Raising a lower bound with dressed operators: two O–O σ bonds and two lone pairs of trioxidane with its O1–O2 and O2–O3 bonds stretched to 1.55 Å

Trioxidane (H₂O₃, SMILES OOO, with its heavy atoms numbered from the left), with its O1–O2 and O2–O3 bonds stretched from 1.39 to 1.55 Å. We keep 8 electrons in 6 localized RHF/6-31G orbitals, and freeze the other 18. Filled in the mean field: 1 = sp(O1), 2 = p(O1), 3 = σ(O1–O2), 4 = σ(O2–O3). Empty: 5 = σ*(O1–O2), 6 = σ*(O2–O3).

Let a_p and b_p remove an up and a down electron from orbital p, and E_pq = a_p†a_q + b_p†b_q. Then H = Σ h_pq E_pq + ½ Σ (pq|rs) (E_pq E_rs − δ_qr E_ps) is defined by these rounded integrals, with h_pq = h_qp and (pq|rs) = (qp|rs) = (rs|pq). Any others are set to zero. That can drop small repulsion integrals, apart from their mean field, which we add to h. With that and the rounding, this H is only a model of the active space. Energies are in millihartree.
h11 = −4698, h22 = −4292, h33 = −4353, h44 = −3352, h55 = −3895, h66 = −2793, h13 = −236, h14 = 6, h15 = −130, h16 = −21, h23 = 1, h24 = 75, h26 = −129, h34 = −123, h35 = −433, h36 = 29, h45 = 131, h46 = −457, h56 = 68
(11|11) = 906, (11|22) = 738, (11|33) = 527, (11|44) = 256, (11|55) = 564, (11|66) = 258, (22|22) = 782, (22|33) = 534, (22|44) = 270, (22|55) = 559, (22|66) = 272, (33|33) = 667, (33|44) = 435, (33|55) = 649, (33|66) = 435, (44|44) = 667, (44|55) = 435, (44|66) = 649, (55|55) = 670, (55|66) = 441, (66|66) = 670
(12|12) = 114, (13|13) = 44, (15|15) = 61, (23|23) = 25, (25|25) = 25, (34|34) = 19, (35|35) = 228, (36|36) = 17, (45|45) = 17, (46|46) = 228, (56|56) = 19
(11|15) = −15, (11|16) = 17, (11|26) = 52, (11|35) = 201, (11|36) = −15, (11|45) = −26, (11|46) = 46, (11|56) = −10, (22|13) = 20, (22|16) = 12, (22|26) = 54, (22|35) = 187, (22|36) = −14, (22|45) = −25, (22|46) = 47, (33|13) = 39, (33|15) = 54, (33|24) = −14, (33|26) = 12, (33|34) = 22, (33|35) = −15, (33|45) = −25, (33|46) = 135, (44|15) = 33, (44|16) = −10, (44|26) = −30, (44|34) = 22, (44|35) = −135, (44|36) = 25, (44|46) = 15, (55|13) = 25, (55|15) = 41, (55|24) = −11, (55|26) = 18, (55|34) = 13, (55|36) = −10, (55|45) = −19, (55|46) = 138, (66|15) = 33, (66|26) = −32, (66|34) = 13, (66|35) = −138, (66|36) = 19, (66|45) = 10
(12|16) = 13, (12|23) = 20, (12|25) = 15, (13|15) = 49, (13|35) = 13, (15|35) = −12, (15|46) = 14, (23|25) = 23, (24|46) = −19, (26|35) = 30, (34|35) = −20, (34|36) = 15, (34|45) = −15, (34|46) = 20, (34|56) = −13, (35|46) = −74, (35|56) = −16, (36|45) = −12, (36|56) = −15, (45|56) = 15, (46|56) = 16

E₀ is the lowest energy of this finite-basis H for 8 electrons with total spin 0. ⟨H⟩ is linear in the moments γ_pq = ⟨E_pq⟩ and Γ(pq|rs) = ⟨E_pq E_rs⟩ − δ_qr γ_ps, the spin-free one- and two-electron reduced density matrices (RDMs). As H is real, we can take the state to be real, with γ_pq = γ_qp and Γ(pq|rs) = Γ(rs|pq) = Γ(qp|sr). Minimizing ⟨H⟩ over all values of the moments that meet a chosen set of necessary conditions is a semidefinite program, and gives a lower bound (the variational 2-RDM method, or bootstrap).

Our operators are the excitations E_pq, the triplet excitations M_pq = √6 b_p†a_q, the singlet pairs S_pq = b_q a_p + b_p a_q, the triplet pairs T_pq = √6 a_q a_p, the hole pairs S† and T†, and c_p = √2 a_p and c†. The square roots only clear fractions. Averaging a state over all directions of its spin leaves γ and Γ unchanged, so we always do so, for trial states too. Then γ and Γ determine the averages of our operators' products, through ⟨a_p†a_q⟩ = γ_pq/2, ⟨a_p†b_r†b_s a_q⟩ = [2Γ(pq|rs) + Γ(ps|rq)]/6 and ⟨a_p†a_r†a_s a_q⟩ = [Γ(pq|rs) − Γ(ps|rq)]/6, and the same with a and b exchanged.

The N-representability conditions that we impose are:
- Sum rules, two for the number of electrons and one for the total spin: Σ γ_pp = 8, Σ_r Γ(pq|rr) = 7γ_pq and Σ_r Γ(pr|rq) = −2γ_pq.
- The square O†O has ⟨O†O⟩ ≥ 0 for every real combination O of the operators in a chosen basis, so that their moment matrix ⟨A†B⟩ is positive semidefinite. It has a block for each type of operator, and the constant 1 counts as type E. Complete blocks give the P (S, T), Q (S†, T†) and G (E, M) conditions.

For a cubic operator O, the three-body terms cancel in the anticommutator {O†, O} = O†O + OO†, which we take as its square. So ⟨{O†, O}⟩ ≥ 0 is one more condition on the same moments (Erdahl). Cubic operators in the basis get blocks of their own, with entries ⟨{A†, B}⟩. The blocks Ec and Ma hold the products E_pq c_r (spin 1/2) and M_pq a_r (spin 3/2), and if complete they give the T2 condition. Sc and Ta hold S_pq c_r (spin 1/2) and T_pq a_r (spin 3/2), and give T1. Not all are independent, as S_pq c_r + S_qr c_p + S_rp c_q = 0.

This H is small enough to diagonalize, so we do that first. To make a trial state, we take the main kets of the exact lowest state, and optimize and round their amplitudes. This trial state, which we don't normalize, gives an upper bound. In its kets, pq creates the singlet pair a_p†b_q† + a_q†b_p†, and pp creates a_p†b_p†.
ψ = 1000|11 22 33 44⟩ − 194|11 22 44 55⟩ − 189|11 22 33 66⟩ + 41|11 22 55 66⟩ − 40|13 22 44 55⟩ − 36|22 33 44 55⟩ − 23|11 26 35 44⟩ − 21|11 22 34 56⟩ − 21|11 33 44 55⟩ + 17|11 22 35 46⟩ − 17|11 26 33 44⟩ + 15|11 24 33 66⟩ + 13|15 22 33 44⟩ + 12|11 22 33 45⟩ − 11|11 22 36 44⟩ − 9|11 22 34 55⟩ − 9|11 22 34 66⟩ + 9|13 22 55 66⟩ − 8|11 22 33 55⟩ − 8|11 22 44 66⟩ − 7|15 22 33 46⟩ + 7|22 33 55 66⟩ + 6|11 22 36 55⟩ − 6|11 22 45 66⟩ − 6|11 26 44 55⟩ + 5|11 22 44 56⟩ + 4|11 22 33 56⟩ + 4|11 24 35 66⟩ + 4|11 33 55 66⟩ + 4|14 22 33 56⟩ − 3|11 22 33 46⟩ + 3|15 26 33 44⟩ + 3|22 33 46 55⟩ + 2|11 26 33 45⟩ + 2|11 33 46 55⟩ + 2|13 22 44 56⟩ + 2|13 22 46 55⟩ − 2|13 26 44 55⟩ + 2|14 22 33 55⟩ + 2|14 22 33 66⟩ − 2|15 22 33 66⟩ − |11 23 44 66⟩ − |13 22 45 66⟩ − |26 33 44 55⟩
Its energy is U ≈ −19834.646, and its correlation energy, counted from its first ket, is 103. The orbitals hold 1.99, 2.00, 1.92, 1.93, 0.09 and 0.08 electrons, each rounded separately. By the gap we mean U minus the lower bound, and by a gain or loss a rise or fall of the lower bound. We also use E₀ to judge our progress and decide when to stop.

We start with every linear and quadratic operator in the basis. The bound is then −19838.70.

The solver's cost grows with the size of the moment matrix, so here we add dressed operators: fixed combinations of up to 4 terms, each of which takes only one row. To find candidates, we take the matrix that each cubic block would have if it were complete, as 1 − θ times its value at the minimizer plus θ times its value in ψ. We search it for small submatrices with a negative eigenvalue, and round the lowest eigenvectors of the most promising. There are three ways to use each: imposing only its own square, adding it to the basis as one operator, so that it can mix with the others in its block, and adding each of its terms separately. Each way includes the one before. At each step we try each candidate as one operator, and keep the one that gains most. Afterwards we compare the three ways for the winner and a random sample of the others. Choices are made before rounding, and ties or very near ties are broken arbitrarily. Gains, losses and computed bounds follow from the rounded gaps, so a very small gain or loss shows as zero. Moments, matrix entries, weights and other diagnostics are each rounded from unrounded values, so they can disagree in the last digits, or show as zero when small. Numbers are computed in floating point unless they are called proved. Proved bounds are rounded outwards, and the windows between them come from the printed numbers, as do percentages. By the minimizer we mean the optimal moments, taken near their analytic centre if they aren't unique.

The dual solution is a certificate: it writes ⟨H⟩ as the bound plus nonnegative terms, such as weighted squares. A term's slack is its value in ψ, so the slacks add up to the gap and show where the bound, or ψ, falls short. In a tight certificate, an operator's square can therefore have a large weight only if the operator nearly annihilates ψ. A certificate's split into squares isn't unique, so squares that we quote in different places can come from different splits.

Step 1. The gap is 4.05. We try 14 candidates, and show 5.
Terms with most slack, taking at most one from each block: the square of E44 + 0.98 E66 − 0.47 E11 − 0.47 E43 + … with weight 52 has 1.0; the square of M35 − 0.92 M46 + 0.67 M11 − 0.61 M13 + … with weight 25 has 0.31; the square of T46† + 0.85 T35† + 0.72 T15† − 0.16 T13† + … with weight 36 has 0.29.
The off-diagonal moments that lower the minimizer's energy most, relative to ψ, are Γ(11|26) = −0.092 (−0.058 in ψ; coefficient 104 in ⟨H⟩, counting every term with this moment), Γ(35|46) = 0.122 (0.105 in ψ; coefficient −148 in ⟨H⟩) and Γ(26|35) = −0.12 (−0.08 in ψ; coefficient 60 in ⟨H⟩).
The minimizer has Γ(34|65) = 0.065 (0.042 in ψ; coefficient −26 in ⟨H⟩) and γ66 = 0.085 (0.078 in ψ). For A = S56c4, B = S45c6, C = S66c3 and D = S23c4,
⟨{A†, A}⟩ = 4 − 2γ44 − 2γ55 − 2γ66 + Γ(44|55) + Γ(44|66) + 2Γ(55|66) + 2Γ(56|65) = 0.020
⟨{A†, B}⟩ = −2 + γ44 + γ55 + γ66 − Γ(44|55) − Γ(45|54) + Γ(46|64) − Γ(55|66) − Γ(56|65) = 0.000, ⟨{B†, B}⟩ = 4 − 2γ44 − 2γ55 − 2γ66 + 2Γ(44|55) + Γ(44|66) + 2Γ(45|54) + Γ(55|66) = −0.003
⟨{A†, C}⟩ = 2Γ(34|65) = 0.130, ⟨{B†, C}⟩ = −2Γ(34|65) − 2Γ(35|64) = −0.041, ⟨{C†, C}⟩ = 8 − 4γ33 − 8γ66 + 4Γ(33|66) + 4Γ(66|66) = 0.53
⟨{A†, D}⟩ = 2Γ(25|36) + 2Γ(26|35) = −0.12, ⟨{B†, D}⟩ = −Γ(25|36) − Γ(26|35) = 0.06, ⟨{C†, D}⟩ = −2Γ(26|46) = 0.07, ⟨{D†, D}⟩ = 4 − 2γ22 − 2γ33 − 2γ44 + 2Γ(22|33) + Γ(22|44) + 2Γ(23|32) + Γ(33|44) = 3.69
So O = A − 0.7B − 0.3C + 0.05D has ⟨{O†, O}⟩ = −0.038, against 0.016 in ψ.
θ | O | ⟨{O†, O}⟩ | in ψ | gain from its square | as one operator | as separate terms
0 | M53a5 + 0.2 M64a5 | −0.013 | 0.0079 | 0.13 | 0.13 | 0.13
0 | M44a6 + 0.5 M43a5 + 0.5 M53a5 + 0.3 M34a5 | −0.027 | 0.013 | 0.67 | 0.67 | 0.80
0 | M44a6 + 0.2 M34a5 | −0.012 | 0.0072 | 0.30 | 0.30 | 0.31
0 | S56c4 − 0.7 S45c6 − 0.3 S66c3 + 0.05 S23c4 | −0.038 | 0.016 | 0.24 | 0.24 | 0.25
0.7 | S56c4 − 0.5 S45c6 − 0.2 S66c3 + 0.04 S23c4 | −0.026 | 0.0045 | 0.21 | 0.21 | 0.25
We keep M44a6 + 0.5 M43a5 + 0.5 M53a5 + 0.3 M34a5. Since M43a5 puts an electron into the nearly full σ(O2–O3), and its adjoint puts an electron into the nearly full σ(O1–O2), both nearly annihilate ψ, and its square averages to only 0.0034 there.

Step 2. The gap is 3.38. We try 12 candidates, and show 5.
Slack in each block or other part of the certificate, leaving out any that rounds to zero: E 1.52, M 0.37, S 0.14, S† 0.31, T† 0.48, Ma 0.56.
The minimizer has Γ(34|65) = 0.056 (0.042 in ψ; coefficient −26 in ⟨H⟩) and Γ(36|63) = −0.077 (−0.073 in ψ; coefficient 17 in ⟨H⟩). For A = E34c6, B = E36c4, C = E56c6 and D = E54c2,
⟨{A†, A}⟩ = 2γ33 − Γ(33|66) + 2Γ(34|43) + Γ(44|66) = 0.020
⟨{A†, B}⟩ = −γ33 − Γ(34|43) − Γ(36|63) + Γ(46|64) = −0.0005, ⟨{B†, B}⟩ = 2γ33 − Γ(33|44) + 2Γ(36|63) + Γ(44|66) = 0.001
⟨{A†, C}⟩ = Γ(34|65) = 0.056, ⟨{B†, C}⟩ = −Γ(34|65) − Γ(35|64) = −0.012, ⟨{C†, C}⟩ = γ55 − Γ(55|66) + Γ(66|66) = 0.137
⟨{A†, D}⟩ = −Γ(26|35) = 0.12, ⟨{B†, D}⟩ = −Γ(25|36) = −0.06, ⟨{C†, D}⟩ = Γ(26|46) = −0.04, ⟨{D†, D}⟩ = 2γ55 + Γ(22|44) − Γ(22|55) + 2Γ(45|54) = 3.67
So O = A − 0.7B − 0.4C − 0.05D has ⟨{O†, O}⟩ = −0.017, against 0.011 in ψ.
θ | O | ⟨{O†, O}⟩ | in ψ | gain from its square | as one operator | as separate terms
0 | E34c6 − 0.7 E36c4 − 0.4 E56c6 − 0.05 E54c2 | −0.017 | 0.011 | 0.17 | 0.17 | 0.17
0 | E34c6 − 0.8 E36c4 − 0.5 E56c6 | −0.010 | 0.020 | 0.04 | 0.04 | 0.04
0 | M24a6 + 0.4 M33a4 + 0.4 M64a6 | −0.0061 | 0.0086 | 0.03 | 0.04 | 0.12
0.7 | S36c4 − S56c4 + 0.18 S66c3 + 0.017 S33c4 | −0.010 | 0.0041 | 0.04 | 0.04 | 0.04
0 | S36c4 + S66c4 + 0.4 S35c6 + 0.4 S44c6 | −0.020 | 0.011 | 0.05 | 0.05 | 0.05
We keep E34c6 − 0.7 E36c4 − 0.4 E56c6 − 0.05 E54c2. Since E36c4 takes an electron from the nearly empty σ*(O2–O3), and its adjoint puts an electron into the nearly full σ(O2–O3), both nearly annihilate ψ, and its square averages to only 0.0054 there.

Step 3. The gap is 3.21. We try 9 candidates, and show 5.
The minimizer has Γ(55|66) = 0.031 (0.014 in ψ) and Γ(66|66) = 0.074 (0.071 in ψ). For A = M44a6, B = M55a6, C = M64a6 and D = M65a6,
⟨{A†, A}⟩ = 3γ44 − 3Γ(44|44) − Γ(44|66) − 2Γ(46|64) = 0.0092
⟨{A†, B}⟩ = −Γ(44|55) − 2Γ(45|54) = 0.0070, ⟨{B†, B}⟩ = 3γ55 − 3Γ(55|55) − Γ(55|66) − 2Γ(56|65) = 0.0168
⟨{A†, C}⟩ = 3γ46 − 3Γ(44|46) − 3Γ(46|66) = −0.0063, ⟨{B†, C}⟩ = −2Γ(45|56) − Γ(46|55) = 0.0060, ⟨{C†, C}⟩ = 3γ66 − Γ(44|66) − 2Γ(46|64) − 3Γ(66|66) = 0.019
⟨{A†, D}⟩ = −Γ(44|56) − 2Γ(45|64) = 0.0017, ⟨{B†, D}⟩ = 3γ56 − 3Γ(55|56) − 3Γ(56|66) = −0.0076, ⟨{C†, D}⟩ = −Γ(45|66) − 2Γ(46|65) = 0.0088, ⟨{D†, D}⟩ = 3γ66 − Γ(55|66) − 2Γ(56|65) − 3Γ(66|66) = 0.018
So O = A − 0.9B + 0.8C − 0.7D has ⟨{O†, O}⟩ = −0.0093, against 0.019 in ψ.
θ | O | ⟨{O†, O}⟩ | in ψ | gain from its square | as one operator | as separate terms
0 | M44a6 − 0.9 M55a6 + 0.8 M64a6 − 0.7 M65a6 | −0.0093 | 0.019 | 0.00 | 0.08 | 0.16
0 | M43a4 − 0.8 M54a6 + 0.7 M44a6 | −0.0076 | 0.0088 | 0.01 | 0.01 | 0.07
0 | M24a6 + 0.5 M33a4 + 0.5 M43a4 + 0.4 M64a6 | −0.0073 | 0.011 | 0.02 | 0.02 | 0.10
0.7 | S45c6 − 0.04 S45c2 + 0.025 S34c2 + 0.014 S55c6 | −0.0028 | 0.00069 | 0.00 | 0.00 | 0.00
0 | S66c4 + 0.9 S36c4 + 0.4 S35c6 + 0.4 S44c6 | −0.012 | 0.010 | 0.02 | 0.02 | 0.02
We keep M44a6 − 0.9 M55a6 + 0.8 M64a6 − 0.7 M65a6.

Step 4. The gap is 3.13. We try 9 candidates, and show 4.
The minimizer has γ66 = 0.083 (0.078 in ψ) and Γ(56|65) = −0.011 (−0.002 in ψ; coefficient 19 in ⟨H⟩). For A = S56c4, B = S36c4, C = S56c3 and D = S66c3,
⟨{A†, A}⟩ = 4 − 2γ44 − 2γ55 − 2γ66 + Γ(44|55) + Γ(44|66) + 2Γ(55|66) + 2Γ(56|65) = 0.0160
⟨{A†, B}⟩ = −2γ35 + Γ(35|44) + 2Γ(35|66) + 2Γ(36|65) = 0.0040, ⟨{B†, B}⟩ = 4 − 2γ33 − 2γ44 − 2γ66 + Γ(33|44) + 2Γ(33|66) + 2Γ(36|63) + Γ(44|66) = 0.005
⟨{A†, C}⟩ = −2γ34 + Γ(34|55) + Γ(34|66) = −0.0024, ⟨{B†, C}⟩ = γ45 + Γ(34|53) − Γ(45|66) − Γ(46|65) = 0.008, ⟨{C†, C}⟩ = 4 − 2γ33 − 2γ55 − 2γ66 + Γ(33|55) + Γ(33|66) + 2Γ(55|66) + 2Γ(56|65) = 0.021
⟨{A†, D}⟩ = 2Γ(34|65) = 0.097, ⟨{B†, D}⟩ = 2γ46 + 2Γ(34|63) − 2Γ(46|66) = −0.004, ⟨{C†, D}⟩ = −4γ56 + 2Γ(33|56) + 4Γ(56|66) = 0.003, ⟨{D†, D}⟩ = 8 − 4γ33 − 8γ66 + 4Γ(33|66) + 4Γ(66|66) = 0.56
So O = A − 0.7B + 0.3C − 0.2D has ⟨{O†, O}⟩ = −0.0079, against 0.0051 in ψ.
θ | O | ⟨{O†, O}⟩ | in ψ | gain from its square | as one operator | as separate terms
0 | M24a6 + 0.6 M64a6 − 0.6 M65a6 − 0.5 M34a6 | −0.0070 | 0.0091 | 0.02 | 0.06 | 0.08
0 | S66c4 + 0.9 S36c4 − 0.2 S55c4 | −0.0091 | 0.016 | 0.02 | 0.02 | 0.03
0 | S56c4 − 0.7 S36c4 + 0.3 S56c3 − 0.2 S66c3 | −0.0079 | 0.0051 | 0.03 | 0.03 | 0.03
0 | S66c4 + 0.6 S56c3 − 0.4 S35c4 − 0.2 S55c4 | −0.0089 | 0.015 | 0.02 | 0.02 | 0.02
We keep M24a6 + 0.6 M64a6 − 0.6 M65a6 − 0.5 M34a6.

Step 5. The gap is 3.07. We try 9 candidates, and show 4.
The minimizer has Γ(33|45) = 0.065 (0.043 in ψ; coefficient −50 in ⟨H⟩). For A = M44a6, B = M43a5, C = M53a5 and D = M34a5,
⟨{A†, A}⟩ = 3γ44 − 3Γ(44|44) − Γ(44|66) − 2Γ(46|64) = 0.0099
⟨{A†, B}⟩ = Γ(34|56) − Γ(36|54) = 0.0012, ⟨{B†, B}⟩ = 3γ44 − 2Γ(33|44) + Γ(33|55) − Γ(34|43) − Γ(35|53) − 2Γ(44|55) − Γ(45|54) = 0.0115
⟨{A†, C}⟩ = 0, ⟨{B†, C}⟩ = 3γ45 − 2Γ(33|45) − Γ(34|53) − 3Γ(45|55) = −0.0001, ⟨{C†, C}⟩ = 3γ55 − Γ(33|55) − 2Γ(35|53) − 3Γ(55|55) = 0.0097
⟨{A†, D}⟩ = −2Γ(34|65) − Γ(35|64) = −0.0535, ⟨{B†, D}⟩ = −3Γ(34|34) = −0.0422, ⟨{C†, D}⟩ = −3Γ(34|35) = −0.0250, ⟨{D†, D}⟩ = 3γ33 − 2Γ(33|44) − 2Γ(33|55) − Γ(34|43) − Γ(35|53) + Γ(44|55) − Γ(45|54) = 0.407
So O = A + 0.7B + 0.5C + 0.2D has ⟨{O†, O}⟩ = −0.0024, against 0.0048 in ψ.
θ | O | ⟨{O†, O}⟩ | in ψ | gain from its square | as one operator | as separate terms
0 | E36c4 + 0.03 E44c4 − 0.03 E52c4 + 0.02 E63c4 | −0.0028 | 0.0032 | 0.01 | 0.03 | 0.12
0 | M64a6 − 0.8 M22a4 + 0.1 M53a6 | −0.0030 | 0.0017 | 0.01 | 0.03 | 0.06
0 | M64a6 − 0.8 M22a4 − 0.3 M44a5 + 0.1 M53a6 | −0.0055 | 0.0013 | 0.03 | 0.04 | 0.07
0 | M44a6 + 0.7 M43a5 + 0.5 M53a5 + 0.2 M34a5 | −0.0024 | 0.0048 | 0.01 | 0.06 | 0.07
We keep M44a6 + 0.7 M43a5 + 0.5 M53a5 + 0.2 M34a5.

Step 6. The gap is 3.01. We try 8 candidates, and show 4.
Terms with most slack: the square of E35 − 0.62 E66 − 0.62 E44 + 1.71 + … with weight 346 has 0.7; the square of M44a6 + 0.53 M43a5 + 0.45 M53a5 + 0.23 M34a5 + … with weight 37 has 0.24.
Off the diagonal, the energy is lowered most by Γ(11|26) = −0.085 (−0.058 in ψ; coefficient 104 in ⟨H⟩), Γ(35|46) = 0.124 (0.105 in ψ; coefficient −148 in ⟨H⟩), Γ(33|45) = 0.08 (0.04 in ψ; coefficient −50 in ⟨H⟩) and Γ(22|45) = 0.08 (0.04 in ψ; coefficient −50 in ⟨H⟩).
The minimizer has Γ(44|66) = 0.017 (0.012 in ψ). For A = M42a6, B = M62a4 and C = M52a3,
⟨{A†, A}⟩ = 3γ44 − 2Γ(22|44) + Γ(22|66) − Γ(24|42) − Γ(26|62) − 2Γ(44|66) − Γ(46|64) = 0.2073
⟨{A†, B}⟩ = −3Γ(46|46) = 1.097, ⟨{B†, B}⟩ = 3γ66 + Γ(22|44) − 2Γ(22|66) − Γ(24|42) − Γ(26|62) − 2Γ(44|66) − Γ(46|64) = 5.73
⟨{A†, C}⟩ = −Γ(35|46) − 2Γ(36|45) = −0.16, ⟨{B†, C}⟩ = −2Γ(34|65) − Γ(35|64) = −0.06, ⟨{C†, C}⟩ = 3γ55 + Γ(22|33) − 2Γ(22|55) − Γ(23|32) − Γ(25|52) − 2Γ(33|55) − Γ(35|53) = 5.69
So O = A − 0.2B + 0.03C has ⟨{O†, O}⟩ = −0.0061, against 0.0050 in ψ.
θ | O | ⟨{O†, O}⟩ | in ψ | gain from its square | as one operator | as separate terms
0 | E36c4 − 0.03 E52c4 + 0.02 E33c4 + 0.02 E36c5 | −0.0025 | 0.0032 | 0.01 | 0.03 | 0.12
0 | M42a6 + 0.3 M23a5 − 0.2 M62a4 + 0.03 M52a3 | −0.0079 | 0.0035 | 0.02 | 0.07 | 0.11
0 | M42a6 − 0.2 M62a4 + 0.03 M52a3 | −0.0061 | 0.0050 | 0.01 | 0.04 | 0.09
0 | M44a5 − 0.7 M54a6 − 0.2 M43a6 − 0.1 M64a5 | −0.0058 | 0.0092 | 0.01 | 0.02 | 0.10
We keep M42a6 + 0.3 M23a5 − 0.2 M62a4 + 0.03 M52a3. To see why M42a6 and M62a4 go together, note that M42a6|11 22 33 66⟩ = −M62a4|11 22 33 44⟩. These kets have amplitudes −189 and 1000 in ψ, so they cancel in M42a6 − 0.19 M62a4. Its square averages to 0.0060 in ψ, against 0.21 for M42a6 alone.

Step 7. The gap is 2.942. We try 8 candidates, and show 5.
The minimizer has Γ(22|66) = 0.158 (0.152 in ψ) and Γ(36|44) = −0.068 (−0.040 in ψ; coefficient 50 in ⟨H⟩). For A = M24a6, B = M23a4 and C = M25a6,
⟨{A†, A}⟩ = 3γ22 − 2Γ(22|44) − 2Γ(22|66) − Γ(24|42) − Γ(26|62) + Γ(44|66) − Γ(46|64) = 0.0019
⟨{A†, B}⟩ = 2Γ(22|36) + Γ(23|62) + Γ(34|46) − Γ(36|44) = 0.0038, ⟨{B†, B}⟩ = 3γ22 − 2Γ(22|33) − 2Γ(22|44) − Γ(23|32) − Γ(24|42) + Γ(33|44) − Γ(34|43) = 0.031
⟨{A†, C}⟩ = −2Γ(22|45) − Γ(24|52) + Γ(45|66) − Γ(46|65) = −0.118, ⟨{B†, C}⟩ = Γ(35|46) − Γ(36|45) = 0.11, ⟨{C†, C}⟩ = 3γ22 − 2Γ(22|55) − 2Γ(22|66) − Γ(25|52) − Γ(26|62) + Γ(55|66) − Γ(56|65) = 5.50
So O = A − 0.2B + 0.03C has ⟨{O†, O}⟩ = −0.0018, against 0.0054 in ψ.
θ | O | ⟨{O†, O}⟩ | in ψ | gain from its square | as one operator | as separate terms
0 | M24a6 − 0.2 M23a4 + 0.2 M55a6 + 0.02 M25a6 | −0.0030 | 0.0037 | 0.031 | 0.103 | 0.126
0 | M24a6 − 0.2 M23a4 + 0.03 M25a6 | −0.0018 | 0.0054 | 0.012 | 0.091 | 0.097
0 | S66c4 − 0.3 S35c4 − 0.1 S55c4 + 0.02 S66c5 | −0.0059 | 0.0093 | 0.027 | 0.027 | 0.030
0 | S66c4 + 0.5 S56c3 − 0.4 S35c4 − 0.2 S55c4 | −0.0072 | 0.016 | 0.014 | 0.014 | 0.017
0 | S66c4 − 0.4 S35c4 − 0.1 S55c4 | −0.0025 | 0.012 | 0.003 | 0.003 | 0.004
We keep M24a6 − 0.2 M23a4 + 0.2 M55a6 + 0.02 M25a6.

Step 8. The gap is 2.839. We try 7 candidates, and show 6.
The minimizer has γ45 = 0.037 (0.021 in ψ; coefficient 262 in ⟨H⟩). For A = S36c4, B = S36c5, C = S46c3 and D = S56c3,
⟨{A†, A}⟩ = 4 − 2γ33 − 2γ44 − 2γ66 + Γ(33|44) + 2Γ(33|66) + 2Γ(36|63) + Γ(44|66) = 0.0033
⟨{A†, B}⟩ = −2γ45 + Γ(33|45) + Γ(45|66) = −0.0016, ⟨{B†, B}⟩ = 4 − 2γ33 − 2γ55 − 2γ66 + Γ(33|55) + 2Γ(33|66) + 2Γ(36|63) + Γ(55|66) = 0.0056
⟨{A†, C}⟩ = −2 + γ33 + γ44 + γ66 − Γ(33|66) + Γ(34|43) − Γ(36|63) − Γ(44|66) − Γ(46|64) = −0.0006, ⟨{B†, C}⟩ = γ45 + Γ(34|53) − Γ(45|66) − Γ(46|65) = 0.0081, ⟨{C†, C}⟩ = 4 − 2γ33 − 2γ44 − 2γ66 + Γ(33|44) + Γ(33|66) + 2Γ(44|66) + 2Γ(46|64) = 0.0202
⟨{A†, D}⟩ = γ45 + Γ(34|53) − Γ(45|66) − Γ(46|65) = 0.0081, ⟨{B†, D}⟩ = −2 + γ33 + γ55 + γ66 − Γ(33|66) + Γ(35|53) − Γ(36|63) − Γ(55|66) − Γ(56|65) = 0.0003, ⟨{C†, D}⟩ = −2γ45 + Γ(33|45) + 2Γ(45|66) + 2Γ(46|65) = −0.0093, ⟨{D†, D}⟩ = 4 − 2γ33 − 2γ55 − 2γ66 + Γ(33|55) + Γ(33|66) + 2Γ(55|66) + 2Γ(56|65) = 0.0248
So O = A + 0.8B − 0.5C − 0.5D has ⟨{O†, O}⟩ = −0.0033, against 0.011 in ψ.
θ | O | ⟨{O†, O}⟩ | in ψ | gain from its square | as one operator | as separate terms
0 | E36c4 − 0.03 E52c4 + 0.02 E33c4 + 0.02 E63c4 | −0.0037 | 0.0037 | 0.018 | 0.048 | 0.124
0 | M43a4 + 0.7 M43a5 − 0.6 M54a6 + 0.4 M44a6 | −0.0035 | 0.0064 | 0.004 | 0.016 | 0.051
0 | S36c4 − 0.1 S25c4 − 0.1 S55c4 + 0.02 S23c4 | −0.0038 | 0.0042 | 0.014 | 0.014 | 0.022
0 | S36c4 − 0.1 S25c4 − 0.07 S55c4 | −0.0024 | 0.0036 | 0.006 | 0.006 | 0.007
0 | S36c4 − 0.8 S56c4 − 0.3 S56c3 + 0.17 S66c3 | −0.0032 | 0.0055 | 0.004 | 0.004 | 0.005
0 | S36c4 + 0.8 S36c5 − 0.5 S46c3 − 0.5 S56c3 | −0.0033 | 0.011 | 0.001 | 0.001 | 0.001
We keep E36c4 − 0.03 E52c4 + 0.02 E33c4 + 0.02 E63c4. Note that E36c4|11 26 35 44⟩ = −E52c4|11 22 33 44⟩. These kets have amplitudes −23 and 1000 in ψ, so they cancel in E36c4 − 0.023 E52c4. Its square averages to 0.0035 in ψ, against 0.0054 for E36c4 alone.

Step 9. The gap is 2.791. We try 6 candidates, and show 5.
θ | O | ⟨{O†, O}⟩ | in ψ | gain from its square | as one operator | as separate terms
0 | E56c4 + 0.5 E36c4 − 0.4 E34c4 − 0.1 E65c4 | −0.0031 | 0.0092 | 0.008 | 0.012 | 0.072
0 | M44a5 − 0.5 M33a5 − 0.3 M43a6 | −0.0049 | 0.010 | 0.020 | 0.039 | 0.064
0 | S66c4 − 0.6 S36c5 − 0.1 S44c5 − 0.1 S55c4 | −0.0029 | 0.0064 | 0.005 | 0.005 | 0.006
0 | S66c4 − 0.6 S34c6 − 0.5 S36c5 − 0.1 S55c4 | −0.0050 | 0.0072 | 0.017 | 0.017 | 0.018
0 | S34c6 − 0.5 S45c6 − 0.2 S44c5 | −0.0020 | 0.0083 | 0.004 | 0.004 | 0.005
We keep M44a5 − 0.5 M33a5 − 0.3 M43a6.

Step 10. The gap is 2.752. We try 7 candidates, and show 4.
θ | O | ⟨{O†, O}⟩ | in ψ | gain from its square | as one operator | as separate terms
0 | E34c6 − 0.4 E56c6 − 0.03 E54c2 + 0.02 E35c6 | −0.0031 | 0.0056 | 0.051 | 0.115 | 0.117
0 | M44a6 + 0.6 M43a5 + 0.2 M34a5 − 0.1 M64a5 | −0.0019 | 0.0054 | 0.011 | 0.057 | 0.077
0 | S66c4 + 0.9 S36c4 − 0.6 S56c3 + 0.3 S44c6 | −0.0041 | 0.0085 | 0.004 | 0.004 | 0.004
0 | S66c4 − 0.5 S34c6 + 0.4 S35c6 + 0.4 S44c6 | −0.0024 | 0.0066 | 0.004 | 0.004 | 0.004
We keep E34c6 − 0.4 E56c6 − 0.03 E54c2 + 0.02 E35c6.

Step 11. The gap is 2.637. We try 6 candidates, and show 5.
θ | O | ⟨{O†, O}⟩ | in ψ | gain from its square | as one operator | as separate terms
0 | M64a6 − 0.9 M22a4 − 0.3 M44a5 + 0.1 M53a6 | −0.0022 | 0.0011 | 0.005 | 0.018 | 0.061
0 | M43a4 − 0.8 M54a6 + 0.7 M43a5 + 0.1 M32a4 | −0.0045 | 0.0077 | 0.004 | 0.023 | 0.056
0 | S66c4 + 0.8 S36c4 + 0.3 S44c6 − 0.1 S55c4 | −0.0063 | 0.0067 | 0.014 | 0.014 | 0.017
0 | S66c4 + 0.9 S36c4 − 0.1 S55c4 | −0.0038 | 0.0080 | 0.005 | 0.005 | 0.006
0 | S66c4 + 0.8 S36c4 + 0.4 S35c6 + 0.3 S44c6 | −0.0039 | 0.0087 | 0.003 | 0.003 | 0.003
We keep M43a4 − 0.8 M54a6 + 0.7 M43a5 + 0.1 M32a4.

Step 12. The gap is 2.614. We try 5 candidates, and show 4.
θ | O | ⟨{O†, O}⟩ | in ψ | gain from its square | as one operator | as separate terms
0 | M53a5 − 0.5 M13a5 − 0.3 M44a6 + 0.16 M64a5 | −0.0011 | 0.0038 | 0.002 | 0.029 | 0.082
0 | S66c4 + 0.8 S36c4 − 0.1 S55c4 − 0.02 S44c2 | −0.0054 | 0.0060 | 0.012 | 0.012 | 0.014
0 | S66c4 + 0.9 S36c4 − 0.14 S55c4 | −0.0040 | 0.010 | 0.005 | 0.005 | 0.005
0 | S66c4 + 0.7 S36c4 − 0.2 S34c6 − 0.1 S55c4 | −0.0039 | 0.0068 | 0.006 | 0.006 | 0.008
We keep M53a5 − 0.5 M13a5 − 0.3 M44a6 + 0.16 M64a5.

Step 13. The gap is 2.585. We try 8 candidates, and show 6.
θ | O | ⟨{O†, O}⟩ | in ψ | gain from its square | as one operator | as separate terms
0 | E34c6 − 0.35 E56c6 − 0.07 E43c6 − 0.033 E54c2 | −0.000064 | 0.0047 | 0.000 | 0.023 | 0.043
0 | M34a6 + 0.5 M65a6 + 0.1 M53a6 + 0.03 M52a4 | −0.00037 | 0.0038 | 0.000 | 0.031 | 0.062
0 | S66c4 + 0.9 S36c4 − 0.14 S55c4 | −0.0042 | 0.010 | 0.005 | 0.005 | 0.005
0 | S66c4 + 0.8 S45c6 − 0.6 S34c6 + 0.5 S35c6 | −0.0033 | 0.010 | 0.003 | 0.003 | 0.003
0 | S36c5 − 0.9 S45c6 − 0.9 S66c4 + 0.7 S34c6 | −0.0028 | 0.012 | 0.002 | 0.002 | 0.002
0 | S36c4 + S66c4 − 0.6 S56c3 | −0.0010 | 0.010 | 0.000 | 0.000 | 0.000
We keep M34a6 + 0.5 M65a6 + 0.1 M53a6 + 0.03 M52a4. Note that M34a6|11 26 35 44⟩ = M52a4|11 22 33 44⟩. These kets have amplitudes −23 and 1000 in ψ, so they cancel in M34a6 + 0.023 M52a4. Its square averages to 0.0024 in ψ, against 0.0053 for M34a6 alone.

With 13 dressed operators, the bound is −19837.200 and the gap is 2.554. We stop here, because our limited search finds no candidate that gains much, though a wider one might. The operators' squares alone would leave a gap of 3.00, and their separate terms (33 operators) would leave 2.242.
For comparison, a greedy search with up to 13 plain operators, which also adds many operators at once and prunes them, picks these, with the gap after each: M34a5, M43a5, M44a6 and M53a5 → 3.25; M62a4 → 3.12; M33a5, M34a6, M35a6, M43a6, M44a5, M51a3, M52a4 and M64a6 → 2.346.

Completing every cubic block would leave a gap of 0.191.

The sum-of-squares certificate for the conditions that we chose, rounded to rational numbers and verified in exact arithmetic, proves E₀ ≥ −19837.200. These are some of its main squares:
weight | operator | slack
369 | E35 − 0.55 E66 − 0.54 E44 + 1.7 + … | 0.61
357 | E46 − 0.2 E66 + 0.19 E64 − 0.18 E44 + … | 0.46
26 | M35 − 0.4 M13 − 0.37 M46 + 0.28 M23 + … | 0.07
20 | E33 − 0.97 E44 − 0.96 E66 − 1.66 + … | 0.20
16 | S55 + 0.45 S56 + 0.33 S46 + 0.28 S66 + … | 0.06
16 | M46 − 0.37 M26 + 0.28 M11 − 0.25 M55 + … | 0.05
The sum E44 + E66 counts the electrons in σ(O2–O3) and σ*(O2–O3) together, and that number fluctuates much less than its parts: its variance is 0.0046 in ψ, against 0.14 for E66 alone.

With the trial state, we have proved −19837.200 ≤ E₀ ≤ −19834.645, a window of 2.555, or 2.5% of ψ's correlation energy. Our earlier diagonalization gave E₀ ≈ −19834.726, so the lower bound is off by 2.474 and the upper by 0.081.